A strict-correlation bound on the ground state of five electrons hopping on 7 sites of a square lattice

A finite lattice model has five spin-½ electrons, at most two per site. The sites are A (0,0), B (1,0), C (0,1), D (1,1), E (2,1), F (0,2), G (1,2):

  A B
  C D E
  F G

The softened Coulomb pair energy 500/√(r² + 9) is rounded to w = 158, 151, 139, 134 at squared distances r² = 1, 2, 4, 5. A pair on one site has w = 167. An attraction −w to G (−167 on the site itself) gives the rounded site energies v = A −134, B −139, C −151, D −158, E −151, F −158, G −167. With n_i counting the particles on site i, the Hamiltonian is Ĥ = T + Σ v_i n_i + W, where W is the total repulsion and T hops with amplitude −t = −15 along the bonds AB, AC, BD, CD, CF, DE, DG, FG. E₀ is its lowest eigenvalue.

Bounds are rounded outwards (lower ones down, upper ones up). Gaps come from the printed numbers.

The pair energies are
    A   B   C   D   E   F   G
A 167 158 158 151 134 139 134
B     167 151 158 151 134 139
C         167 158 139 158 151
D             167 158 151 158
E                 167 134 151
F                     167 158
G                         167

Upper bounds. Without hopping, the best configuration (list of occupied sites) is AEEFF, with repulsion 134 + 134 + 139 + 139 + 167 + 134 + 134 + 134 + 134 + 167 = 1416 and site energy −752, so E₀ ≤ 664. A trial vector from diagonalizing 735 states of least |S_z| gives E₀ ≤ 599.09, with ⟨n⟩ = A 0.91, B 0.54, C 0.29, D 0.33, E 1.05, F 1.13, G 0.75. Gaps are relative to the 64.91 that hopping gains.

Lower bounds. For any potential u, Ĥ = (T + Σ (v_i + u_i) n_i) + (W − Σ u_i n_i). The first part describes free fermions, and is at least the sum of its lowest filled levels, which are rounded down here. The second is classical, and is at least its minimum over the 266 configurations.
1. Take u = 0. The filled levels sum to −2·193.45 − 2·168.87 − 163.03 = −887.67. The classical minimum is 1416, at AAEEF (tied with AEEFF). So E₀ ≥ 528.33 (gap 109%).
2. Take u = −v, which leaves bare hopping. The filled levels sum to −2·37.87 − 2·15.00 − 11.89 = −117.63. The classical minimum is 1416 − 752 = 664, at AEEFF. So E₀ ≥ 546.37 (gap 81%).
3. Take the mean field of the trial occupations, Σ_{j≠i} w_ij ⟨n_j⟩ + 83.5⟨n_i⟩, rounded and shifted: u = (7, 51, 91, 103, 0, 0, 45). The filled levels sum to −2·166.04 − 2·153.47 − 135.09 = −774.11. The classical minimum is 1584 − 439 = 1145, at BCCDD. So E₀ ≥ 370.89 (gap 352%).
4. Maximize over u, which is Kohn–Sham theory with the strictly correlated functional, and round: u = (0, 13, 34, 49, 7, 14, 24). The filled levels sum to −2·167.61 − 2·151.45 − 147.58 = −785.70. The classical minimum is 1432 − 58 = 1374, at ABEFG (tied with ACEEF, ADEFF, ADEFG, AEEFF and BCEFG). So E₀ ≥ 588.30 (gap 17%).

Before u is rounded, mixtures of the free ground states and of the classical minima share one density, A 0.80, B 0.50, C 0.31, D 0.38, E 1.12, F 1.03, G 0.86 (uncertified). The determinant of the filled levels is itself a trial state, with energy at most 603.0. The gap of 10.79 has two sources: the trial vector lies 2.36 above step 4's sum of levels and 8.43 above its classical minimum. Eight of the vector's likeliest configurations are
configuration | repulsion W | Σu | W − Σu above its minimum | probability
ABEFG | 1432 | 58 | 0 | 0.113
AAEFG | 1424 | 45 | 5 | 0.073
ABEFF | 1424 | 48 | 2 | 0.066
ADEFG | 1468 | 94 | 0 | 0.056
ACEFG | 1456 | 79 | 3 | 0.043
ADEFF | 1458 | 84 | 0 | 0.041
AEEFF | 1416 | 42 | 0 | 0.037
AEEFG | 1436 | 52 | 10 | 0.034

Changing the hopping, with u optimized anew and each gap relative to that hopping's gain:
t | E₀ ≥, with u = 0 | E₀ ≥, best u | E₀ ≤ | gap
3 | 601.0 | 659.22 | 660.58 | 40%
10 | 562.2 | 622.26 | 631.47 | 28%
15 | 528.3 | 588.30 | 599.09 | 17%
30 | 417.6 | 478.93 | 491.16 | 7.1%
100 | −125.6 | −62.37 | −47.35 | 2.1%
300 | −1692.1 | −1628.21 | −1611.70 | 0.73%